Free energy of the spin-½ XY ferromagnet on the deltoidal trihexagonal lattice with two types of bond at T = 8

The infinite deltoidal trihexagonal lattice has sites A to F in each cell (x,y). With a bare letter meaning cell 0, the bonds of type 1 are the translates of A–B, A–C, A–F(0,−1), B–D(−1,0), C–D and D–F; those of type 2 are the translates of B–E, B–E(0,−1), C–E, C–E(1,−1), E–F and E–F(−1,0). Each site has Pauli matrices X, Y, Z, and H is the sum of −XᵢXⱼ − YᵢYⱼ over bonds of type 1 and −2 XᵢXⱼ − 2 YᵢYⱼ over bonds of type 2. Bound f = −T ln tr e^(−H/T) per site.

Bounds are rounded outwards (lower ones down, upper ones up). Gaps and their scale Δ come from the printed numbers, and Δ is rounded up.

Cover the lattice with copies of a tile of N sites. The product of their Gibbs states gives Nf ≤ −T ln tr e^(−H_tile/T) + ⟨cut bonds⟩ (Gibbs–Bogoliubov). For a lower bound, put bonds related by H's symmetries in one class, and divide each coupling in the tile by the share of its class that the tiles keep. H is then the mean of that tiling's symmetric images, and as f is concave in H, Nf is at least the scaled tile's free energy.

The tile 1 = A, 2 = B, 3 = C, 4 = D, 5 = E, 6 = F has the trace e^(1.59) + 2e^(1.42) + e^(1.03) + 2e^(0.97) + 2e^(0.96) + … ≈ 81.88, and the cut bonds average zero, so f ≤ −5.8736. Scaling 1–2, 1–3, 3–4, 4–6 by 3/2 and 2–5, 3–5, 5–6 by 2 makes the trace e^(2.85) + 2e^(2.59) + e^(2.03) + 2e^(1.85) + 2e^(1.84) + … ≈ 146.226, so f ≥ −6.6469.

These are the bounds from the tiles found to keep the most squared coupling, with times that leave out that search.
N | bonds kept | f ≥ | f ≤ | time
6 | 7 of 12 | −6.6469 | −5.8736 | 0.03 s
12 | 16 of 24 | −6.4999 | −5.9227 | 3 s

Now order the sites by y, then x, then letter. Give each a shield, a few earlier sites, and let h be its bonds to earlier sites. By strong subadditivity, f is at least the mean over sites of ⟨h⟩ − T[S(site and shield) − S(shield)]. Each term alone is at least −T ln λmax(R), where R is e^(−h/T) traced over the site.
A has the earlier neighbour F(0,−1), and R = 2.031. Its shield then grows by E(1,−1), E(0,−1), D(−1,0), F(−1,0).
B has the earlier neighbours A, D(−1,0), E(0,−1), and R has eigenvalues 2.040 (×2), 2.128 (×2), 2.193 (×2), 2.413 (×2). Its shield then grows by F(−1,0), E(1,−1).
C has the earlier neighbours A, E(1,−1), and R has eigenvalues 2.032, 2.160 (×2), 2.289. Its shield then grows by F(−1,0), B, E(2,−1).
D has the earlier neighbour C, and R = 2.031. Its shield then grows by E(1,−1), F(−1,0), B, E(2,−1).
E has the earlier neighbours C, B, F(−1,0), and R has eigenvalues 2.128 (×4), 2.399 (×2), 2.942 (×2). Its shield then grows by D, E(−1,0).
F has the earlier neighbours E, D, and R has eigenvalues 2.032, 2.160 (×2), 2.289. Its shield then grows by E(2,−1), E(1,−1), F(1,−1).
So −(4/3) ln(2.031 × 2.413 × 2.289 × 2.031 × 2.942 × 2.289) gives f ≥ −6.72. The Markov entropy decomposition instead minimizes that mean over density matrices that agree wherever their images under H's symmetries overlap, with shields grown to k sites. Its gap to the best tiling's f ≤ −5.9227 is given relative to Δ = 0.625, the most that the best lower bound lets f lie below −T ln 2.
k | unknown averages | f ≥ | gap/Δ | time
1 | 28 | −6.4230 | 80% | 0.5 s
2 | 28 | −6.3368 | 66% | 0.4 s
3 | 81 | −6.2695 | 55% | 0.7 s
4 | 303 | −6.1759 | 41% | 1 s
5 | 1310 | −6.1701 | 40% | 6 s

These are some uncertified averages in the density matrices that attain those bounds.
average | k = 1 | k = 2 | k = 5
⟨XX⟩ on A, B | 0.223 | 0.153 | 0.134
⟨XX⟩ on B, E | 0.312 | 0.314 | 0.245
⟨XX⟩ on A, E(1,−1) | 0.481 | 0.105 | 0.061
⟨XX⟩ on A, D(−1,0) | 0.597 | 0.584 | 0.021
⟨XX⟩ on C, B | 0.559 | 0.558 | 0.078
⟨XX⟩ on C, F(−1,0) | 0.559 | 0.558 | 0.069

With translations as the only lattice symmetry, k = 3 gives −6.3227. For comparison, the high-temperature series −T ln 2 − 5T⁻¹ + 14T⁻³ is no bound. It is set beside the bounds on f here.
T | k = 3 ≥ | tiles ≤ | series
32 | −22.360 | −22.276 | −22.337
16 | −11.451 | −11.282 | −11.399
8 | −6.270 | −5.922 | −6.143
4 | −4.182 | −3.486 | −3.804
2 | −3.678 | −2.589 | −2.136